Lowest energy at 3 flux quanta per cell in a hexagonal lattice with plane group p6

A spinless charge in the infinite plane has H = (−i∇ − A)² + V, with

V = −0.05 C₁ + 0.05 C₂ − 0.05 C₃ − 0.05 C₄
C₁ = cos x + cos y + cos(x − y)
C₂ = cos(2x − y) + cos(x − 2y) + cos(x + y)
C₃ = cos 2x + cos 2y + cos(2x − 2y)
C₄ = cos(3x − 2y) + cos(2x + y) + cos(x − 3y)

The coordinates are the phases bᵢ·r of the cell's reciprocal basis, so ∇² = ∂x² + ∂x∂y + ∂y², with energies in units of ħ²b₁²/2m. Reciprocal vectors G = (h, j) have integer entries, and |G|² = h² + hj + j². Lengths are in units of 1/b₁. The field B = curl A is uniform, and B times the cell's area is 2π × 3. Bound the bottom E₀ of the spectrum.

Bounds are rounded outwards (lower ones down, upper ones up) unless marked ≈, and the factors exp(−X/2) and √(1 − exp(−X)) below are rounded up. Percentages come from the printed numbers.

The cell's area is 4π²/√0.75, so B ≈ 0.413497, and without V the Landau levels are (2n + 1)B. Term by term V ≥ −(0.05×3 + 0.05×3 + 0.05×3 + 0.05×3) = −0.6, and subdividing the cell proves V ≥ v = −0.301. Hence E₀ ≥ B + v ≥ 0.1124. By the diamagnetic inequality, E₀ is also at least its value with no field, which plane waves put above −0.0062. To mix the two, let K = (−i∇ − A)² ≥ B and write H = 0.9K + (0.1K + V). The bracket is at least the bottom of −0.1∇² + V, which plane waves put above −0.0491. So E₀ ≥ 0.9B − 0.0491 ≥ 0.3230, better than either.

Let P project on the lowest Landau level. It turns a wave exp(iG·r) into exp(−X/2) times a unitary, with X = |G|²/2B. These are the waves of V and V²:

wave | G² | sum of coefficients' sizes ≤ | X | exp(−X/2) ≤
C₁ | 1 | 3 | 1.209 | 0.547
C₂ | 3 | 3 | 3.628 | 0.164
C₃ | 4 | 3 | 4.837 | 0.090
C₄ | 7 | 3 | 8.464 | 0.015
C₅ = cos(3x − y) + cos(2x − 3y) + cos(x + 2y) | 7 | 3 | 8.46 | 0.015
C₆ = cos 3x + cos 3y + cos(3x − 3y) | 9 | 3 | 10.9 | 0.005
C₇ = cos(4x − 2y) + cos(2x − 4y) + cos(2x + 2y) | 12 | 3 | 14.5 | 0.001
C₈ = cos(4x − y) + cos(3x − 4y) + cos(x + 3y) | 13 | 3 | 15.7 | 0.001
C₁₀ = cos 4x + cos 4y + cos(4x − 4y) | 16 | 3 | 19.3 | 0.001
C₁₁ = cos(5x − 2y) + cos(3x − 5y) + cos(2x + 3y) | 19 | 3 | 23.0 | 0.001
C₁₂ = cos(5x − 3y) + cos(3x + 2y) + cos(2x − 5y) | 19 | 3 | 23.0 | 0.001
C₁₃ = cos(5x − y) + cos(4x − 5y) + cos(x + 4y) | 21 | 3 | 25.4 | 0.001
C₁₄ = cos(5x − 4y) + cos(4x + y) + cos(x − 5y) | 21 | 3 | 25.4 | 0.001
C₁₅ = cos(6x − 4y) + cos(4x + 2y) + cos(2x − 6y) | 28 | 3 | 33.9 | 0.001

So ‖PVP‖ ≤ 0.15×0.547 + 0.15×0.164 + 0.15×0.09 + 0.15×0.015 = 0.1224. Each wave leaks out of the level with amplitude √(1 − exp(−X)), so the squared coupling to higher levels is at most (0.15×0.838 + 0.15×0.987 + 0.15×0.997 + 0.15×1)² ≤ 0.3287. It's also at most ‖PV²P‖, and
V² = 0.015 − 0.005 C₁ + 0.015 C₂ − 0.00125 C₃ − 0.0025 C₅ + 0.01 C₆ + 0.00625 C₇ − 0.0025 C₈ − 0.00125 C₁₀ + 0.0025 C₁₁ − 0.0025 C₁₂ + 0.0025 C₁₃ + 0.0025 C₁₄ + 0.00125 C₁₅
makes that at most 0.015 + 0.015×0.547 + 0.045×0.164 + 0.00375×0.09 + 0.0075×0.015 + 0.03×0.005 + 0.01875×0.001 + 0.0075×0.001 + 0.00375×0.001 + 0.0075×0.001 + 0.0075×0.001 + 0.0075×0.001 + 0.0075×0.001 + 0.00375×0.001 ≤ 0.0313. The two blocks of H are at least B − 0.1224 ≥ 0.29109 and 3B + v ≥ 0.93949. The 2×2 matrix with that diagonal and squared coupling 0.0313 gives E₀ ≥ 0.2459, which is no improvement. From above, the level's Gaussian state damps each wave by exp(−X). Centred at (0, 0)π, where C₁ ≈ 3.000, C₂ ≈ 3.000, C₃ ≈ 3.000 and C₄ ≈ 3.000, it gives E₀ ≤ 0.3715.

The unitaries for (1, 0) and (0, 1) commute up to exp(±2πi × 1/3), so they reduce to 3×3 clock and shift matrices, times phases exp(iθ₁) and exp(iθ₂). Now let P keep N levels. At each θ, Ritz's method gives an upper bound. Any E < (2N + 1)B + v is a lower one if no eigenvalue falls below it on subtracting [PV²P − (PVP)²]/[(2N + 1)B + v − E] (Schur). The best state's energy is stationary in θ, so a grid of half-spacing δ misses it by at most ½Σ|V(G)|(|h| + |j|)²δ² ≈ 2.55δ², an allowance that the lower bounds include.

N | (2N + 1)B + v | E₀ ≥ | E₀ ≤ | width/(B − E₀) | allowance for θ | time
1 | 0.94 | 0.3483 | 0.3624 | 26% | 0.00096 | 2.3 s
2 | 1.77 | 0.3556 | 0.3618 | 12% | 0.00096 | 2.4 s
4 | 3.42 | 0.3581 | 0.3610 | 5.4% | 0.00096 | 2.5 s
8 | 6.73 | 0.3589 | 0.3606 | 3.2% | 0.00096 | 3.9 s
20 | 16.65 | 0.35907 | 0.36004 | 1.8% | 0.00096 | 10 s

So 0.35907 ≤ E₀ ≤ 0.36004, and the lattice lowers the energy by between 0.05345 and 0.05443. The table's percentages take B − E₀ as 0.05345. The lowest level's upper bound alone finds 96% of the proved 0.05345. At other fields:

flux quanta | B | E₀ | B − E₀
0 | 0 | [−0.0062, −0.0061] | [0.0061, 0.0062]
2 | 0.27566 | [0.2287, 0.2290] | [0.0466, 0.0470]
3 | 0.413497 | [0.35907, 0.36004] | [0.05345, 0.05443]
6 | 0.82699 | [0.7488, 0.7492] | [0.0777, 0.0782]